Four spins coupled to two boson modes

X and Z are Pauli matrices, a string is a product of them, and a₁ and a₂ annihilate bosons. Enclose the lowest eigenvalue E₀ of
  (a) H = Z₁Z₃ − 2Z₁Z₄ − 2X₁ − X₂ − 3X₃ − 4X₄ + a₁†a₁ + (a₁ + a₁†)(Z₁ + Z₂ + Z₃) + 2a₂†a₂ + (a₂ + a₂†)(Z₂ + Z₃)
  (b) H = −2Z₁Z₃ + Z₁Z₄ − 3X₁ − 2X₂ − 4X₃ − 3X₄ + 4a₁†a₁ + (a₁ + a₁†)(Z₁ + Z₂ + Z₃) + a₂†a₂ + (a₂ + a₂†)(Z₂ + Z₃)
  (c) H = −Z₁Z₃ + Z₁Z₄ − X₁ − 3X₂ − X₃ − 2X₄ + 4a₁†a₁ + (a₁ + a₁†)(Z₁ + 2Z₂ + 2Z₃) + a₂†a₂ + (a₂ + a₂†)(Z₂ − Z₃)
  (d) H = Z₁Z₃ − 2Z₁Z₄ − 3X₁ − X₂ − 3X₃ − 4X₄ + 2a₁†a₁ + (a₁ + a₁†)(Z₁ + Z₂ + Z₃) + 2a₂†a₂ + (a₂ + a₂†)(2Z₂ − Z₃)

Bounds are rounded outwards (lower ones down, upper ones up). Percentages come from the rounded numbers as printed.

(a) A mode of frequency ω that couples to a spin operator Q has ωa†a + (a + a†)Q = ω(a + Q/ω)†(a + Q/ω) − Q²/ω. The first term is nonnegative, and is dropped. Here Q²/ω is
  (Z₁ + Z₂ + Z₃)²/1 = 3 + 2Z₁Z₂ + 2Z₁Z₃ + 2Z₂Z₃, for a₁
  (Z₂ + Z₃)²/2 = 1 + Z₂Z₃, for a₂
so H ≥ −4 + K, with K = −Z₁Z₃ − 2Z₁Z₄ − 2X₁ − X₂ − 3X₃ − 4X₄ − 2Z₁Z₂ − 3Z₂Z₃. On any set of mutually anticommuting strings P, Σ⟨P⟩² ≤ 1, because the operator Σ⟨P⟩P has the mean Σ⟨P⟩² and squares to that same number. These inequalities can be added with weights. The weighted sets
  2 × {X₁, Z₁Z₂}
  1 × {Z₁Z₃, X₃}
  1 × {X₂, Z₂Z₃}
  2 × {X₃, Z₂Z₃}
  3 × {Z₁Z₄, X₄}
add up to ⟨Z₁Z₃⟩² + 3⟨Z₁Z₄⟩² + 2⟨X₁⟩² + ⟨X₂⟩² + 3⟨X₃⟩² + 3⟨X₄⟩² + 2⟨Z₁Z₂⟩² + 3⟨Z₂Z₃⟩² ≤ 9. By Cauchy–Schwarz, with each squared coupling divided by its coefficient in that sum,
  ⟨K⟩² ≤ 9·(1 + 4/3 + 4/2 + 1 + 9/3 + 16/3 + 4/2 + 9/3) = 168,
so E₀ ≥ −4 − 2√42 ≥ −16.9615.

For an upper bound, give the spins (⟨Z⟩, ⟨X⟩) = (0.96, 0.28), (1, 0), (0.96, 0.28), (0.28, 0.96), so that ⟨Q⟩ is 2.92 for a₁ and 1.96 for a₂. A coherent state with a = −⟨Q⟩/ω adds −⟨Q⟩²/ω, and ⟨H⟩ = 0.96·0.96 − 2·0.96·0.28 − 2·0.28 − 3·0.28 − 4·0.96 − 8.5264 − 0.5·3.8416 = −15.3032.

Hence −16.9615 ≤ E₀ ≤ −15.3032, a gap of 11% of the trial energy's depth below the mean over all spin states with no bosons (at 0).

(b) Here Q²/ω is
  (Z₁ + Z₂ + Z₃)²/4 = 3/4 + (1/2)Z₁Z₂ + (1/2)Z₁Z₃ + (1/2)Z₂Z₃, for a₁
  (Z₂ + Z₃)²/1 = 2 + 2Z₂Z₃, for a₂
so H ≥ −11/4 + K, with K = −(5/2)Z₁Z₃ + Z₁Z₄ − 3X₁ − 2X₂ − 4X₃ − 3X₄ − (1/2)Z₁Z₂ − (5/2)Z₂Z₃. The weighted sets
  1 × {X₁, Z₁Z₂}
  2 × {Z₁Z₃, X₁}
  2 × {Z₁Z₃, X₃}
  2 × {X₂, Z₂Z₃}
  2 × {X₃, Z₂Z₃}
  3 × {Z₁Z₄, X₄}
add up to 4⟨Z₁Z₃⟩² + 3⟨Z₁Z₄⟩² + 3⟨X₁⟩² + 2⟨X₂⟩² + 4⟨X₃⟩² + 3⟨X₄⟩² + ⟨Z₁Z₂⟩² + 4⟨Z₂Z₃⟩² ≤ 12. By Cauchy–Schwarz,
  ⟨K⟩² ≤ 12·((25/4)/4 + 1/3 + 9/3 + 4/2 + 16/4 + 9/3 + (1/4)/1 + (25/4)/4) = 377/2,
so E₀ ≥ −11/4 − √754/2 ≥ −16.4796.

For an upper bound, give the spins (⟨Z⟩, ⟨X⟩) = (−0.8, 0.6), (−0.96, 0.28), (−0.8, 0.6), (0.28, 0.96), so that ⟨Q⟩ is −2.56 for a₁ and −1.76 for a₂. Then ⟨H⟩ = −2·(−0.8)·(−0.8) + (−0.8)·0.28 − 3·0.6 − 2·0.28 − 4·0.6 − 3·0.96 − 0.25·6.5536 − 3.0976 = −13.88.

Hence −16.4796 ≤ E₀ ≤ −13.88, a gap of 19% of the trial energy's depth below the mean over all spin states with no bosons (at 0).

(c) Here Q²/ω is
  (Z₁ + 2Z₂ + 2Z₃)²/4 = 9/4 + Z₁Z₂ + Z₁Z₃ + 2Z₂Z₃, for a₁
  (Z₂ − Z₃)²/1 = 2 − 2Z₂Z₃, for a₂
so H ≥ −17/4 + K, with K = −2Z₁Z₃ + Z₁Z₄ − X₁ − 3X₂ − X₃ − 2X₄ − Z₁Z₂. The weighted sets
  7 × {X₂, Z₁Z₂}
  3 × {Z₁Z₃, X₁}
  3 × {Z₁Z₃, X₃}
  5 × {Z₁Z₄, X₄}
add up to 6⟨Z₁Z₃⟩² + 5⟨Z₁Z₄⟩² + 3⟨X₁⟩² + 7⟨X₂⟩² + 3⟨X₃⟩² + 5⟨X₄⟩² + 7⟨Z₁Z₂⟩² ≤ 18. By Cauchy–Schwarz,
  ⟨K⟩² ≤ 18·(4/6 + 1/5 + 1/3 + 9/7 + 1/3 + 4/5 + 1/7) = 474/7,
so E₀ ≥ −12.4789.

For an upper bound, give the spins (⟨Z⟩, ⟨X⟩) = (0.96, 0.28), (0.8, 0.6), (0.96, 0.28), (−0.28, 0.96), so that ⟨Q⟩ is 4.48 for a₁ and −0.16 for a₂. Then ⟨H⟩ = −0.96·0.96 + 0.96·(−0.28) − 0.28 − 3·0.6 − 0.28 − 2·0.96 − 0.25·20.0704 − 0.0256 = −10.5136.

Hence −12.4789 ≤ E₀ ≤ −10.5136, a gap of 19% of the trial energy's depth below the mean over all spin states with no bosons (at 0).

(d) Here Q²/ω is
  (Z₁ + Z₂ + Z₃)²/2 = 3/2 + Z₁Z₂ + Z₁Z₃ + Z₂Z₃, for a₁
  (2Z₂ − Z₃)²/2 = 5/2 − 2Z₂Z₃, for a₂
so H ≥ −4 + K, with K = −2Z₁Z₄ − 3X₁ − X₂ − 3X₃ − 4X₄ − Z₁Z₂ + Z₂Z₃. The weighted sets
  2 × {X₁, Z₁Z₂}
  1 × {X₂, Z₁Z₂}
  3 × {X₃, Z₂Z₃}
  1 × {Z₁Z₄, X₁}
  4 × {Z₁Z₄, X₄}
add up to 5⟨Z₁Z₄⟩² + 3⟨X₁⟩² + ⟨X₂⟩² + 3⟨X₃⟩² + 4⟨X₄⟩² + 3⟨Z₁Z₂⟩² + 3⟨Z₂Z₃⟩² ≤ 11. By Cauchy–Schwarz,
  ⟨K⟩² ≤ 11·(4/5 + 9/3 + 1 + 9/3 + 16/4 + 1/3 + 1/3) = 2057/15,
so E₀ ≥ −15.7104.

For an upper bound, give the spins (⟨Z⟩, ⟨X⟩) = (−0.28, 0.96), (−0.96, 0.28), (0.6, 0.8), (0, 1), so that ⟨Q⟩ is −0.64 for a₁ and −2.52 for a₂. Then ⟨H⟩ = (−0.28)·0.6 − 3·0.96 − 0.28 − 3·0.8 − 4 − 0.5·0.4096 − 0.5·6.3504 = −13.108.

Hence −15.7104 ≤ E₀ ≤ −13.108, a gap of 20% of the trial energy's depth below the mean over all spin states with no bosons (at 0).